Exactly solvable pieces for the mixed-spin (3/2, 1/2) Heisenberg model on the deltoidal trihexagonal lattice with centred squares, J = (1/3, 3/4, 1, 1, 2/3)

Spins 3/2 (A, B and C sites) and 1/2 (D sites) sit on the infinite deltoidal trihexagonal lattice with centred squares. Its 2D cell has twelve sites (A, B1 to B3, C1, C2, D1 to D6), and B1(−1,1) is B1 shifted by (−1,1) cells. Each cell's 36 bonds form five symmetry classes:
class 1, J₁ = 1/3: A–B1, A–B1(−1,1), A–B2, A–B2(0,1), A–B3, A–B3(−1,0) (making a connected net)
class 2, J₂ = 3/4: B1–C1, B1–C2, B2–C1, B2–C2(−1,0), B3–C1(0,1), B3–C2 (making a connected net)
class 3, J₃ = 1: B1–D1, B1–D2, B1–D3, B1–D5, B2–D1, B2–D2(−1,0), B2–D4(−1,0), B2–D6(0,−1), B3–D3(0,1), B3–D4, B3–D5, B3–D6 (spokes, making a connected net)
class 4, J₄ = 1: C1–D1, C1–D3, C1–D6(0,−1), C2–D2, C2–D4, C2–D5 (spokes, making three-arm stars)
class 5, J₅ = 2/3: A–D1, A–D2(−1,1), A–D3(−1,1), A–D4(−1,0), A–D5, A–D6 (spokes, making six-arm stars)
H = Σ J Sᵢ·Sⱼ counts each bond once, with ħ = 1. Bound the ground-state energy per site, e.

Decimal bounds are rounded outwards (lower ones down, upper ones up). Gaps and percentages come from the printed numbers.

Let cₖ be the mean of ⟨S·S⟩ over class k. The classes have 1/2, 1/2, 1, 1/2 and 1/2 bonds per site, so e = (1/6)c₁ + (3/8)c₂ + c₃ + (1/2)c₄ + (1/3)c₅. An operator inequality on a small piece, averaged over its symmetry copies, constrains c₁, c₂, c₃, c₄ and c₅ in any state. Minimizing e under such constraints gives a lower bound. A piece's sites are numbered as listed, and a sum of spins shares its letter with its quantum number.

Single bonds allow −15/4 ≤ c₁, c₂ ≤ 9/4 for spins 3/2 and 3/2 and −5/4 ≤ c₃, c₄, c₅ ≤ 3/4 for spins 1/2 and 3/2, so e ≥ −415/96, with the optimum c = (−15/4, −15/4, −5/4, −5/4, −5/4).

Stars.
(a) On the four-arm star {C1, D1, B1, B2, B3(0,−1)}, K = S₂+S₃+S₄+S₅ and T = S₁+K give S₁·K = (1/2)T(T+1) − (1/2)K(K+1) − 15/8, with minimum −9 at (K, T) = (5, 7/2) (next −15/2 at (4, 5/2), then −6 at (3, 3/2)). Its bonds 1–3, 1–4, 1–5 (class 2) and 1–2 (class 4) give 3c₂ + c₄ ≥ −9, which the last optimum's −25/2 violates.
(b) On the four-arm star {D1, A, B1, B2, C1}, K = S₂+S₃+S₄+S₅ and T = S₁+K give S₁·K = (1/2)T(T+1) − (1/2)K(K+1) − 3/8, with minimum −7/2 at (K, T) = (6, 11/2) (next −3 at (5, 9/2), then −5/2 at (4, 7/2)). Its bonds 1–3, 1–4 (class 3), 1–5 (class 4) and 1–2 (class 5) give 2c₃ + c₄ + c₅ ≥ −7/2, which the last optimum's −5 violates.
(c) On the six-arm star {C1, D1, D3, D6(0,−1), B1, B2, B3(0,−1)}, K = S₂+…+S₇ and T = S₁+K give S₁·K = (1/2)T(T+1) − (1/2)K(K+1) − 15/8, with minimum −21/2 at (K, T) = (6, 9/2) (next −9 at (5, 7/2), then −15/2 at (4, 5/2)). Its bonds 1–5, 1–6, 1–7 (class 2) and 1–2, 1–3, 1–4 (class 4) give 3c₂ + 3c₄ ≥ −21/2, which the last optimum's −15 violates.
(d) On the eight-arm star {B1, D1, D2, D3, D5, A, C1, C2, A(1,−1)}, K = S₂+…+S₉ and T = S₁+K give S₁·K = (1/2)T(T+1) − (1/2)K(K+1) − 15/8, with minimum −27/2 at (K, T) = (8, 13/2) (next −12 at (7, 11/2), then −21/2 at (6, 9/2)). Its bonds 1–6, 1–9 (class 1), 1–7, 1–8 (class 2) and 1–2, 1–3, 1–4, 1–5 (class 3) give 2c₁ + 2c₂ + 4c₃ ≥ −27/2, which the last optimum's −20 violates.
By (a), (b), (c) and (d), e = (1/48)(3c₂ + c₄) + (1/3)(2c₃ + c₄ + c₅) + (7/144)(3c₂ + 3c₄) + (1/12)(2c₁ + 2c₂ + 4c₃) ≥ −3/16 − 7/6 − 49/96 − 9/8 = −287/96, now at c = (−9/4, −11/4, −7/8, −3/4, −1).

Simplices.
(e) On the triangle {D1, A, B2}, T = S₁+S₂+S₃ gives S₁·S₂ + S₁·S₃ + S₂·S₃ = (1/2)T(T+1) − 33/8, with minimum −15/4 at T = 1/2 (next −9/4 at 3/2, then 1/4 at 5/2). Its bonds 2–3 (class 1), 1–3 (class 3) and 1–2 (class 5) give c₁ + c₃ + c₅ ≥ −15/4, which the last optimum's −33/8 violates.
(f) The triangle {D1, B2, C1} has the levels of (e). Its bonds 2–3 (class 2), 1–2 (class 3) and 1–3 (class 4) give c₂ + c₃ + c₄ ≥ −15/4, which the last optimum's −35/8 violates.
The new optimum also rests on pieces of an earlier kind.
(g) On the two-arm star {D1, B1, B2}, K = S₂+S₃ and T = S₁+K give S₁·K = (1/2)T(T+1) − (1/2)K(K+1) − 3/8, with minimum −2 at (K, T) = (3, 5/2) (next −3/2 at (2, 3/2), then −1 at (1, 1/2)). Its two bonds of class 3 give 2c₃ ≥ −2, which the last optimum's −7/4 satisfies.
(h) On the three-arm star {D1, A, B1, B2}, K = S₂+S₃+S₄ and T = S₁+K give S₁·K = (1/2)T(T+1) − (1/2)K(K+1) − 3/8, with minimum −11/4 at (K, T) = (9/2, 4) (next −9/4 at (7/2, 3), then −7/4 at (5/2, 2)). Its bonds 1–3, 1–4 (class 3) and 1–2 (class 5) give 2c₃ + c₅ ≥ −11/4, which the last optimum's −11/4 just meets.
By (g), (h), (b), (e) and (f), e = (1/16)(2c₃) + (1/24)(2c₃ + c₅) + (1/8)(2c₃ + c₄ + c₅) + (1/6)(c₁ + c₃ + c₅) + (3/8)(c₂ + c₃ + c₄) ≥ −1/8 − 11/96 − 7/16 − 5/8 − 45/32 = −65/24, now at c = (−2, −2, −1, −3/4, −3/4).

Complete multipartite pieces gain nothing, as c = (−2, −2, −1, −3/4, −3/4) still satisfies all 9 inequalities kept for these pieces, which aren't listed here.

Pieces with weighted inner bonds.
(i) On the square pyramid {D1, A, C1, B1, B2}, K = S₂+S₃, L = S₄+S₅, M = K+L and T = S₁+M give 6S₁·M + K·L = 3T(T+1) − (5/2)M(M+1) − (1/2)L(L+1) − (1/2)K(K+1) − 9/4, with minimum −18 at (K, L, M, T) = (3, 3, 2, 3/2) and (3, 3, 3, 5/2) (next −17 at (3, 3, 1, 1/2) and (3, 3, 4, 7/2)). Its bonds 2–4, 2–5 (class 1), 3–4, 3–5 (class 2), 1–4, 1–5 (class 3), 1–3 (class 4) and 1–2 (class 5), counted with their weights, give 2c₁ + 2c₂ + 12c₃ + 6c₄ + 6c₅ ≥ −18, which the last optimum's −29 violates.
(j) On the three-triangle windmill {C1, D1, B1, D3, B3(0,−1), D6(0,−1), B2}, K = S₂+S₃, L = S₄+S₅, M = S₆+S₇, N = K+L+M and T = S₁+N give 4S₁·N + 3S₆·S₇ + 3S₄·S₅ + 3S₂·S₃ = 2T(T+1) − 2N(N+1) + (3/2)M(M+1) + (3/2)L(L+1) + (3/2)K(K+1) − 111/4, with minimum −141/4 at (K, L, M, N, T) = (1, 1, 1, 3, 3/2), (1, 1, 2, 4, 5/2), (1, 2, 2, 5, 7/2) and (2, 2, 2, 6, 9/2) (next −117/4), up to swapping like groups of sites. Its bonds 1–3, 1–5, 1–7 (class 2), 2–3, 4–5, 6–7 (class 3) and 1–2, 1–4, 1–6 (class 4), counted with their weights, give 12c₂ + 9c₃ + 12c₄ ≥ −141/4, which the last optimum's −42 violates.
(k) On the 7-site piece {B1, C1, D1, D3, C2, D2, D5}, K = S₃+S₄, L = S₂+K, M = S₆+S₇, N = S₅+M, P = L+N and T = S₁+P give 5S₁·P + 3S₅·M + 3S₂·K = (5/2)T(T+1) − (5/2)P(P+1) + (3/2)N(N+1) − (3/2)M(M+1) + (3/2)L(L+1) − (3/2)K(K+1) − 165/8, with minimum −36 at (K, L, M, N, P, T) = (1, 3/2, 1, 3/2, 3, 3/2), (1, 3/2, 1, 5/2, 4, 5/2) and (1, 5/2, 1, 5/2, 5, 7/2) (next −33), up to swapping like groups of sites. Its bonds 1–2, 1–5 (class 2), 1–3, 1–4, 1–6, 1–7 (class 3) and 2–3, 2–4, 5–6, 5–7 (class 4), counted with their weights, give 10c₂ + 20c₃ + 12c₄ ≥ −36, which the last optimum's −49 violates.
(l) On the 9-site piece {B1, C1, C2, A, D1, D5, A(1,−1), D2, D3}, K = S₅+S₆, L = S₄+K, M = S₈+S₉, N = S₇+M, P = S₂+S₃+L+N and T = S₁+P give S₁·P + S₇·M + S₄·K = (1/2)T(T+1) − (1/2)P(P+1) + (1/2)N(N+1) − (1/2)M(M+1) + (1/2)L(L+1) − (1/2)K(K+1) − 45/8, with minimum −25/2 at (K, L, M, N, P, T) = (1, 1/2, 1, 1/2, 4, 5/2), (1, 1/2, 1, 3/2, 5, 7/2) and (1, 3/2, 1, 3/2, 6, 9/2) (next −23/2), up to swapping like groups of sites. Its two class-1, two class-2, four class-3 and four class-5 bonds give 2c₁ + 2c₂ + 4c₃ + 4c₅ ≥ −25/2, which the last optimum's −15 violates.
(m) On the four-triangle windmill {B1, D1, C1, D2, C2, D3, A(1,−1), D5, A}, K = S₂+S₃, L = S₄+S₅, M = S₆+S₇, N = S₈+S₉, P = K+L+M+N and T = S₁+P give 4S₁·P + 3S₈·S₉ + 3S₆·S₇ + 3S₄·S₅ + 3S₂·S₃ = 2T(T+1) − 2P(P+1) + (3/2)N(N+1) + (3/2)M(M+1) + (3/2)L(L+1) + (3/2)K(K+1) − 69/2, with minimum −45 at (K, L, M, N, P, T) = (1, 1, 1, 1, 4, 5/2), (1, 1, 1, 2, 5, 7/2), (1, 1, 2, 2, 6, 9/2), (1, 2, 2, 2, 7, 11/2) and (2, 2, 2, 2, 8, 13/2) (next −39), up to swapping like groups of sites. Its two class-1, two class-2, four class-3, two class-4 and two class-5 bonds, counted with their weights, give 8c₁ + 8c₂ + 16c₃ + 6c₄ + 6c₅ ≥ −45, which the last optimum's −57 violates.
By (i), (j), (k), (l) and (m), e = (21/592)(2c₁ + 2c₂ + 12c₃ + 6c₄ + 6c₅) + (1/444)(12c₂ + 9c₃ + 12c₄) + (161/8880)(10c₂ + 20c₃ + 12c₄) + (173/8880)(2c₁ + 2c₂ + 4c₃ + 4c₅) + (21/2960)(8c₁ + 8c₂ + 16c₃ + 6c₄ + 6c₅) ≥ −189/296 − 47/592 − 483/740 − 865/3552 − 189/592 = −34337/17760, now at c = (−33/20, −1851/740, −387/740, −13/296, −779/1480).

Trial states give upper bounds.
Point the spins in a plane, with A at 0°, B1 at 135°, B2 at 135°, B3 at 135°, C1 at 345°, C2 at 345°, D1 at 255°, D2 at 255°, D3 at 255°, D4 at 255°, D5 at 255°, D6 at 255° in every cell. Then c₁ = (9/4)cos 135°, c₂ = (9/4)cos 150°, c₃ = (3/4)cos 120°, c₄ = (3/4)cos 90° and c₅ = (3/4)cos 105°, so e ≤ −1.4355.
Put B1, B2 and B3 down and A, C1, C2, D1, D2, D3, D4, D5 and D6 up in every cell. Then 6 of 6, 6 of 6, 12 of 12, 0 of 6 and 0 of 6 bonds are antiparallel, so c = (−9/4, −9/4, −3/4, 3/4, 3/4) and e ≤ −43/32 = −1.34375.
On each antiparallel bond of class 2 or 3, with i up and j down, now apply exp(−2iθ SˣᵢSʸⱼ), and write s = sin θ, u = cos θ. These gates commute, and a partner of spin S shortens a site's mean spin by u^(2S). Summing 2S over a site's partners gives m = 0 (A), 10 (B1, B2, B3), 9 (C1, C2) and 6 (D1, D2, D3, D4, D5, D6). With g = uᵐ⁻¹, a gated bond's ⟨S·S⟩ is multiplied by gᵢgⱼ + s(gᵢ + gⱼ), and any other's by u^(2S) for each partner that its ends don't share:
  c₁ = −(9/4)u¹⁰
  c₂ = −(9/4)u¹⁷ − (9/4)su⁸ − (9/4)su⁹
  c₃ = −(3/4)u¹⁴ − (3/4)su⁵ − (3/4)su⁹
  c₄ = (3/4)u³
  c₅ = (3/4)u⁶
At s = 0.11, c ≈ (−2.11713, −2.49886, −0.84686, 0.73643, 0.72310) and e ≤ −1.5275.

Each row keeps the pieces above it, except in the last column. Gaps run from the exact fractions above to the −1.5275 of the gated state, relative to its magnitude.
pieces added | inequalities kept for these pieces (the strongest for each left side) | e ≥ | gap | e ≥ from these and single bonds
single bonds | 10 | −4.3230 | 183% | −4.3230
stars | 37 | −2.9896 | 96% | −2.9896
simplices | 2 | −2.7084 | 77% | −2.9688
complete multipartite pieces | 9 | −2.7084 | 77% | −3.1355
pieces with weighted inner bonds | 226 | −1.9334 | 27% | −1.9334
The last column also rests on:
  2c₃ + 2c₅ ≥ −4, from equal weights on the square {D1, D5, A, B1} (opposite corners first)
  2c₂ + 2c₃ ≥ −8, from equal weights on the square {D1, C1, B1, B2} (opposite corners first)
  2c₃ + 2c₄ ≥ −4, from equal weights on the square {D1, D3, B1, C1} (opposite corners first)
  2c₁ + 2c₂ + 2c₃ + c₄ + c₅ ≥ −12, from equal weights on the square pyramid {D1, A, C1, B1, B2}
  for simplices, e = (11/24)c₃ + (1/8)c₄ + (1/6)c₅ + (1/6)(c₁ + c₃ + c₅) + (3/8)(c₂ + c₃ + c₄) ≥ −55/96 − 5/32 − 5/24 − 5/8 − 45/32 = −95/32
  for complete multipartite pieces, e = (1/24)c₄ + (1/8)(2c₃ + 2c₅) + (5/48)(2c₂ + 2c₃) + (3/16)(2c₃ + 2c₄) + (1/12)(2c₁ + 2c₂ + 2c₃ + c₄ + c₅) ≥ −5/96 − 1/2 − 5/6 − 3/4 − 1 = −301/96
Of the inequalities kept in all rows together, 257 aren't printed above, as no bound in the table needs them.

So −1.9334 ≤ e ≤ −1.5275. The gated state leaves slack 7.3629 in (i), 6.4791 in (j), 2.9114 in (k), 2.7730 in (l) and 3.2795 in (m). Multiplied by 21/592, 1/444, 161/8880, 173/8880 and 21/2960, that is 64%, 4%, 13%, 13% and 6% of the gap of 0.4059. With e ≤ −1.5275, single bonds and the lettered inequalities force −3.250 ≤ c₂ ≤ 0.468; c₃ ≥ −1.000.